Quantum bond vibrations in a C₁₆H₁₂²⁻ skeleton with two five-membered rings and one six-membered ring

In a Su–Schrieffer–Heeger model without Coulomb terms, 18 π electrons in all, each of spin ½, move on 16 carbon atoms, bonded along 1–2–3–4–5–6–7–8–9–10–11–12–13–14–15–16–5, 7–15, 9–14. The one-electron matrix h has −t on each of the 18 bonds, and each t is the coordinate of its own untruncated oscillator, with the potential (t − 1)²/κ and the quantum ω. In units of an unstrained bond's hopping, κ = 0.8 and ω = 0.2. Enclose the ground energy E, counted from the free oscillators' zero-point energy.

Bounds are rounded outwards (lower ones down, upper ones up), and both terms of a bond's energy are rounded so as to lower it. The tables' gaps come from the printed numbers.

At t = 1, det(x + h) = x¹⁶ − 18x¹⁴ + 128x¹² − 4x¹¹ − 463x¹⁰ + 38x⁹ + 911x⁸ − 128x⁷ − 961x⁶ + 188x⁵ + 492x⁴ − 116x³ − 92x² + 22x + 1. The occupied Hückel levels are −2.508, −2.011, −1.660, −1.352, −1.228, −0.900, −0.679, −0.298, 0.039, which before rounding give −21.190. A Lewis structure that doubles 1–2, 3–4, 5–16, 6–7, 8–9, 10–11, 12–13, at t = 1.8, gives E ≤ −7·2.8 = −19.6.

At any geometry the electrons' energy is at least −tr|X| + 2μ, with X = h − μ, and tr|X| ≤ tr(A + XA⁻¹X)/2 for every matrix A > 0. That is quadratic in the t's, so H lies above a set of softened harmonic oscillators. For μ = 0 and a diagonal A, each atom adds −A/2. A bond gains −ct², with c the mean of 1/A on its two atoms, and its ground energy is −c/(1 − κc) + (ω/2)(√(1 − κc) − 1).
A = 2.3, as in McClelland's bound, gives E ≥ −16·1.15 − 18(0.6667 + 0.0193) = −30.748. Better, take A = 1.7 on the one atom with one bond, 2.2 on the ten atoms with two bonds and 2.6 on the five atoms with three bonds:
one bond of type 1–2: c = 195/374, 1 − κc = 109/187, energy −0.8945 − 0.0237
five bonds of type 2–2: c = 5/11, 1 − κc = 7/11, energy −0.7143 − 0.0203
nine bonds of type 2–3: c = 60/143, 1 − κc = 95/143, energy −0.6316 − 0.0185
three bonds of type 3–3: c = 5/13, 1 − κc = 9/13, energy −0.5556 − 0.0168
So E ≥ −(1·1.7 + 10·2.2 + 5·2.6)/2 − 1·0.9182 − 5·0.7346 − 9·0.6501 − 3·0.5724 = −30.5093.

From above, relaxing the bonds to t = 1 + κp, with p the bond order, moves the levels to −3.60, −2.96, −2.51, −2.01, −1.82, −1.34, −1.10, −0.53, 0.04, at an elastic cost of 5.254. From the unrounded levels, that determinant gives E ≤ −26.396, and mixing in states with one phonon and one electron–hole pair gives E ≤ −26.516 (30 ms). The unrounded levels' HOMO–LUMO gap goes from 0.560 to 1.066. The tables give upper minus lower bound relative to the upper bound's gain over Hückel, here 5.326. The choice A = |X|, with μ at the Fermi level, makes the inequality exact at one geometry. At the relaxed one its diagonal is 1.62, 2.10, 1.98, 1.94, 2.35, 1.86, 2.35, 1.81, 2.34, 1.96, 2.05, 2.01, 2.00, 2.24, 2.29, 1.88. The first two rows are worked above, and each later bound is a separate certificate with a full matrix A.
A | E ≥ | gap
a number | −30.748 | 79%
by number of bonds | −30.5093 | 75%
|X| with every t ≈ 1.47 | −28.907 | 45%
|X| at the relaxed geometry | −26.983 | 8.8%
optimized (40 ms) | −26.957 | 8.3%

At the relaxed geometry the comparison potential touches the true one and is convex, so for classical nuclei that geometry is the global minimum (to 10⁻⁶ in energy). The optimized A leaves frequencies of 0.53 to 0.83 times ω. Against the determinant it loses 0.561, 3.9% of that in the potential's minimum and 96.1% in zero-point energy, while the phonon admixture gains 0.120. Uncertified:
bonds | Hückel p | relaxed t | mean t in the lower bound
1–2 | 0.87 | 1.74 | 1.71
2–3 | 0.49 | 1.30 | 1.33
3–4 | 0.78 | 1.68 | 1.64
4–5 | 0.47 | 1.31 | 1.32
5–6 | 0.55 | 1.46 | 1.45
5–16, 8–9 | 0.59 | 1.49 | 1.47
6–7 | 0.58 | 1.47 | 1.45
7–8 | 0.51 | 1.39 | 1.40
7–15 | 0.51 | 1.42 | 1.40
9–10 | 0.54 | 1.41 | 1.41
9–14 | 0.48 | 1.38 | 1.38
10–11 | 0.71 | 1.60 | 1.58
11–12 | 0.61 | 1.46 | 1.46
12–13 | 0.69 | 1.56 | 1.55
13–14 | 0.60 | 1.48 | 1.47
14–15 | 0.46 | 1.36 | 1.35
15–16 | 0.58 | 1.46 | 1.46

one change | range of relaxed t | E ≥, relaxed A | E ≥, optimized A | E ≤ | gap
ω = 0.03 | as above | −26.484 | −26.484 | −26.415 | 1.3%
ω = 0.3 | as above | −27.276 | −27.222 | −26.568 | 12%
ω = 0.5 | as above | −27.862 | −27.730 | −26.661 | 20%
ω = 1 | as above | −29.328 | −28.907 | −26.847 | 36%
κ = 0.1 | 1.05 to 1.09 | −21.929 | −21.928 | −21.856 | 11%
κ = 0.2 | 1.09 to 1.18 | −22.661 | −22.658 | −22.522 | 10%
κ = 0.3 | 1.13 to 1.27 | −23.389 | −23.383 | −23.188 | 9.8%
κ = 1.2 | 1.40 to 2.13 | −29.833 | −29.787 | −29.187 | 7.5%
κ = 1.5 | 1.46 to 2.43 | unstable | −31.905 | −31.198 | 7.1%